Enclosing the natural occupation numbers of maleic anhydride

Maleic anhydride, C₄H₂O₃, is the planar ring O–C(O)–CH–CH–C(O), numbered 1 to 5 in that order, with O6 on C2 and O7 on C5. The ring atoms lie on a circle in the yz plane, with z pointing from its centre to O1 and numbers increasing from +z towards +y, and outside bonds are radial. Its bonds, and their symmetric copies, are O1–C2 = 1.38, C2–C3 = 1.49, C3–C4 = 1.35, C2–O6 = 1.19 and C–H = 1.09 Å. Ĥ is the Coulomb Hamiltonian of 8 π electrons (42 more are frozen) in 7 orbitals: π₁² π₂² π₃² π₄² of Hartree–Fock (RHF) in cc-pVDZ, and the 3 virtual π combinations closest to the STO-3G space. Its rounded integrals define a finite-basis problem, not the continuum one. Energies are in mEh, with totals counted from E(RHF) = −377.255 Eh. The Fock levels are π₁ −701 (45% on O1), π₂ −579 (31% each on O6 and O7), π₃ −506 (44% on O1), π₄ −438 (39% each on C3 and C4), π₅ 97 (22% each on C3 and C4), π₆ 280 (30% each on C2 and C5) and π₇ 330 (27% each on C3 and C4). Percentages are uncertified weights of orbitals on atoms and, below, of vectors in excitations i → a of the RHF determinant (only the largest are listed).

ψ is the lowest of 254 ¹A₁ states (in C₂v), and n₁ ≥ … ≥ n₇ are the eigenvalues of its spin-summed one-electron density matrix. Given sharp floors L under its energy and β under the next level, bound them from the energies E and occupations of trial states φ: the normalized Møller–Plesset wavefunctions through a given order. Bounds are rounded outwards. Widths are taken from the printed bounds; other table entries, intermediate steps and diagnostics use unrounded values.

As an exception, sums of occupations come from their rounded bounds. The margin (±) from Weyl's inequality is rounded up.

The second ¹A₁ level (29% π₂ → π₅), rounded down, is β = 301. A verified Cholesky factorization of Ĥ − β plus a rank-one term proves that only ψ lies below it (this step needs the whole matrix, and is not timed below). A converged Temple bound gives L ≈ −77.663. By Eckart, the angle between φ and ψ has sin²θ ≤ (E − L)/(β − L). Half of any orbital's occupation is a probability, sin²α, and no measurement separates two states by more than their angle, so α moves by at most θ. By min–max this holds for each n_k.

Order 2 lies 3.7582 above L, so θ ≤ arcsin √(3.7582/378.663) ≈ 0.09979. Its n₅ = 0.0597 has α = 0.1736, so ψ's lies between 2 sin²(0.1736 − θ) and 2 sin²(0.1736 + θ), in [0.010, 0.146]. Its n₄ = 1.9520 has α = 1.4153, so ψ's lies between 2 sin²(1.4153 − θ) and 2 sin²(1.4153 + θ), in [1.872, 1.994]. Weyl's inequality with the trace distance gives only n₅ = 0.0597 ± 0.200, which does not even prove it positive. The last column divides by the uncertified true n₅ = 0.0929.
φ | dimension | ms to find φ | E − L | θ ≤ | true θ (uncertified) | n₄ of φ | of ψ | n₅ of φ | of ψ | width/n₅
RHF | 1 | <0.1 | 77.7 | 0.470 | 0.31 | 2 | [1.589, 2] | 0 | [0, 0.411] | 4.4
order 1 | 49 | 0.4 | 15.6 | 0.205 | 0.15 | 1.9766 | [1.810, 2] | 0.0295 | [0, 0.206] | 2.2
order 2 | 218 | 0.7 | 3.76 | 0.0998 | 0.073 | 1.9520 | [1.872, 1.994] | 0.0597 | [0.010, 0.146] | 1.5
order 3 | 254 | 0.8 | 0.973 | 0.0508 | 0.036 | 1.9370 | [1.896, 1.968] | 0.0772 | [0.042, 0.121] | 0.85
order 4 | 254 | 1 | 0.259 | 0.0262 | 0.018 | 1.9291 | [1.908, 1.948] | 0.0860 | [0.065, 0.109] | 0.47
order 6 | 254 | 1 | 0.0178 | 0.00686 | 0.0045 | 1.9233 | [1.917, 1.929] | 0.0918 | [0.086, 0.098] | 0.13
order 8 | 254 | 2 | 0.00115 | 0.00175 | 0.0012 | 1.9222 | [1.9208, 1.9236] | 0.0928 | [0.0913, 0.0943] | 0.032

With order 8's θ ≤ 0.00175:
occupation | φ's natural orbital | in φ | α | in ψ
n₁ | 70% π₁ | 1.9967 | 1.5303 | [1.99642, 1.99700]
n₂ | 69% π₃ | 1.9498 | 1.4116 | [1.9486, 1.9509]
n₃ | 100% π₂ | 1.9495 | 1.4113 | [1.9484, 1.9507]
n₄ | 99% π₄ | 1.9222 | 1.3723 | [1.9208, 1.9236]
n₅ | 99% π₅ | 0.0928 | 0.2171 | [0.0913, 0.0943]
n₆ | 99% π₇ | 0.0445 | 0.1497 | [0.0434, 0.0456]
n₇ | 100% π₆ | 0.0445 | 0.1497 | [0.0434, 0.0456]

The weak occupations, from n₅ on, add up to [0.1781, 0.1855], while 8 less the others gives [0.1778, 0.1858]. Between 0.02 and 1.98, a common rule for choosing active orbitals, lie n₂ to n₇, and provably no others. Lowering L by 0.1 would widen n₅ to [0.079, 0.108], by 1 to [0.054, 0.141] and by 10 to [0.006, 0.273].